Moment hierarchy for the spin-1/2 Heisenberg model on the checkerboard lattice, J = (0.5, 1)

Spins 1/2 sit on the infinite checkerboard lattice (a square lattice with both diagonals in every other square). Its 2D cell has two sites (A1, A2), and A2(1,0) is A2 shifted by (1,0) cells. Each cell's six bonds form two symmetry classes:
class 1, J₁ = 0.5: A1–A2, A1–A2(1,0), A1–A2(0,1), A1–A2(1,1) (making a connected net)
class 2, J₂ = 1: A1–A1(0,1), A2–A2(1,0) (making chains)
H = Σ J Sᵢ·Sⱼ counts each bond once, with ħ = 1. Bound the ground-state energy per site, e.

Bounds and proved ranges are rounded outwards (lower ends down, upper ends up), and a tiny safety margin can shift even round values. Gaps and percentages come from the printed numbers.

Let c₁, c₂ be the means of ⟨S·S⟩ over each class. Then e = c₁ + c₂. Squares give a first bound. Their four-spin terms cancel by S×S = iS, and an unbonded pair is given its extreme S·S.
Let S be A1's spin, and L₁ the sum over A2, A2(1,0), A2(0,1), A2(1,1) and L₂ the sum over A1(0,1), A1(0,−1). For U = −2.18 S − 0.17 L₁ − 0.5 L₂ + iS×(0.35 L₁ + L₂) and V = 1.09 + S·(0.35 L₁ + L₂),
  0 ≤ U†·U + V² = 4.7524 + 2.7887 S·L₁ + 6.72 S·L₂ + 0.120775 L₁² + 0.695 L₁·L₂ + L₂².
On average S·L₁ = 4c₁, S·L₂ = 2c₂, L₁² ≤ 5 + 4c₂, L₁·L₂ ≤ 1 + 4c₁ and L₂² ≤ 2, so 13.9348 c₁ + 13.9231 c₂ ≥ −8.051275.
Multiplying by 0.07176 gives e ≥ −0.57776 + R, with the remainder R = 0.00004 c₁ + 0.00088 c₂ (rounded away from zero). Since c₁ ≥ −3/4 and c₂ ≥ −3/4, R ≥ −0.00069. So e ≥ −0.5785.

Any state bounds e from above. These repeat a unit along the given cell vectors, perhaps with commuting or disjoint gates on top, so that interval arithmetic can evaluate them on the infinite lattice.
optimized unit | repeated by | e ≤
four unentangled spins | (1,1) (1,−1) | −0.25 + 10⁻⁶
four spins with 12 commuting gates exp(−iθSᶻSᶻ), one a bond, in local axes | (1,1) (1,−1) | −0.4093
one 16-site cluster | (3,−2) (1,2) | −0.4071
one 16-site cluster joined by four 4-site gates | (2,2) (2,−2) | −0.4331

The matrix ⟨P†Q⟩ over any list of operators is positive semidefinite in every state. A ground state averaged over symmetries keeps its energy, so entries can be equated under translations and 8 point operations, and many vanish or coincide by spin symmetries and time reversal. Optimizing over the remaining entries, or moments, is a semidefinite program, whose dual certificate is verified in interval arithmetic. The list is centred on A1, with 1 included, and reach is the sum of an operator's sites' distances from the centre, in bonds. For example, with A1, A2, A1(0,1) as sites 0 to 2, the matrix's real part, summed over components, includes
P \ Q | S₀ | S₁ | S₂ | iS₀×S₁ | iS₀×S₂
S₀ | 3/4 | c₁ | c₂ | −c₁ | −c₂
S₁ | c₁ | 3/4 | ⟨S₁·S₂⟩ | c₁ | 0
S₂ | c₂ | ⟨S₁·S₂⟩ | 3/4 | 0 | c₂
iS₀×S₁ | −c₁ | c₁ | 0 | 3/8 − (1/2)c₁ | (1/2)⟨S₁·S₂⟩
iS₀×S₂ | −c₂ | 0 | c₂ | (1/2)⟨S₁·S₂⟩ | 3/8 − (1/2)c₂

rung | operators added (how many) | moments | e ≥ | relative gap to −0.4331 | uncertified c₁, c₂ | seconds
1 | Sᵢ to reach 1 (7) | 6 | −0.7501 | 73% | 0.00, −0.75 | <0.1
2 | Sᵢ to reach 4 (79) | 63 | −0.7501 | 73% | 0.00, −0.75 | <0.1
3 | Sᵢ·Sⱼ on bonds to reach 4 (52) | 145 | −0.5840 | 35% | −0.02, −0.57 | 0.1
4 | Sᵢ×Sⱼ on bonds to reach 5 (86) | 422 | −0.4815 | 11% | −0.04, −0.44 | 0.7
5 | rank-2 SᵢSⱼ on bonds to reach 4 (52) | 422 | −0.4815 | 11% | −0.04, −0.44 | 0.7
6 | products of spins two steps apart to reach 2 (75) | 950 | −0.4788 | 11% | −0.04, −0.44 | 2
7 | three-spin products to reach 2 (60) | 1355 | −0.4727 | 9.1% | −0.03, −0.45 | 4
8 | Sᵢ to reach 6 (167); Sᵢ·Sⱼ on bonds to reach 11 (398); rank-2 SᵢSⱼ on bonds to reach 5 (86); three-spin products to reach 4 (292) | 6788 | −0.4665 | 7.7% | −0.03, −0.44 | 170
Rank 2 is the symmetric traceless part of the tensor product, and pairs two steps apart get all three products. Three-spin products live on connected triples, as Sᵢ(Sⱼ·Sₖ) and Sᵢ·(Sⱼ×Sₖ). The levels of a two-arm star require 2c₂ ≥ −1, but rungs 1, 2 and 3 have −1.50, −1.50 and −1.14. Rung 4 has −0.88.

Starting from rung 7's −0.4727, each group of operators is either dropped or extended by one shell, and the extensions' gains were used to choose rung 8:
operators | e ≥ if dropped | next reach (how many) | moments | e ≥ if extended
Sᵢ | −0.4902 | 5 (119) | 1726 | −0.4714
Sᵢ·Sⱼ on bonds | −0.4727 | 5 (86) | 1503 | −0.4727
Sᵢ×Sⱼ on bonds | −0.4930 | 6 (116) | 1599 | −0.4726
rank-2 SᵢSⱼ on bonds | −0.4727 | 5 (86) | 1503 | −0.4727
products of spins two steps apart | −0.4734 | 3 (207) | 1964 | −0.4725
three-spin products | −0.4788 | 3 (140) | 1606 | −0.4705
Dropping Sᵢ×Sⱼ on bonds costs most, 0.0203 or 51% of that rung's gap. Of the extensions that were run, that of three-spin products gains most, 0.0022 or 5.6% of that rung's gap. Adding Sᵢ·Sⱼ on bonds gained 0.1661 at first, but none of that is lost by dropping them now.

Rung 8 raises the −0.5785 worked out above to −0.4665, with a separate certificate that isn't printed. So −0.4665 ≤ e ≤ −0.4331, which is 0.1831 to 0.2165 below the unentangled state's −0.25. Diagonalizing 20 sites with periods (3,−1) (1,3) gives an uncertified −0.4591. Minimizing and maximizing a mean under rung 7 and e ≤ −0.4331 bounds it too.
symmetry-averaged mean | rung 8, uncertified | best trial state | proved range
c₁ | −0.026 | −0.013 | −0.099 to 0.019
c₂ | −0.441 | −0.420 | −0.459 to −0.334
S·S on A1–A1(1,0) (2 steps) | 0.002 | not run | −0.254 to 0.207
S·S on A1–A1(1,1) (2 steps) | 0.004 | not run | −0.230 to 0.202
S·S on A1–A1(2,0) (3 steps) | 0.017 | not run | ≥ −0.341
S·S on A1–A2(−1,−1) (3 steps) | −0.014 | not run | −0.205 to 0.161
S·S on A1–A1(2,2) (4 steps) | 0.018 | not run | not run

At other values of the spin S, rung 7 and a state with commuting gates, its repeating unit and angles chosen afresh for each row, give these bounds, beside the rung's uncertified means, all divided by S²:
S | e/S² ≥ | e/S² ≤ | relative gap | c₁ | c₂ | S·S on A1–A1(1,0)
1 | −1.4624 | −1.2924 | 13% | −0.05 | −1.41 | 0.0001
3/2 | −1.3041 | −1.1895 | 9.6% | −0.04 | −1.26 | −0.002
2 | −1.2258 | −1.1400 | 7.5% | −0.03 | −1.19 | −0.001
5/2 | −1.1793 | −1.1109 | 6.2% | −0.03 | −1.15 | −0.0003
3 | −1.1486 | −1.0919 | 5.2% | −0.02 | −1.13 | 0.00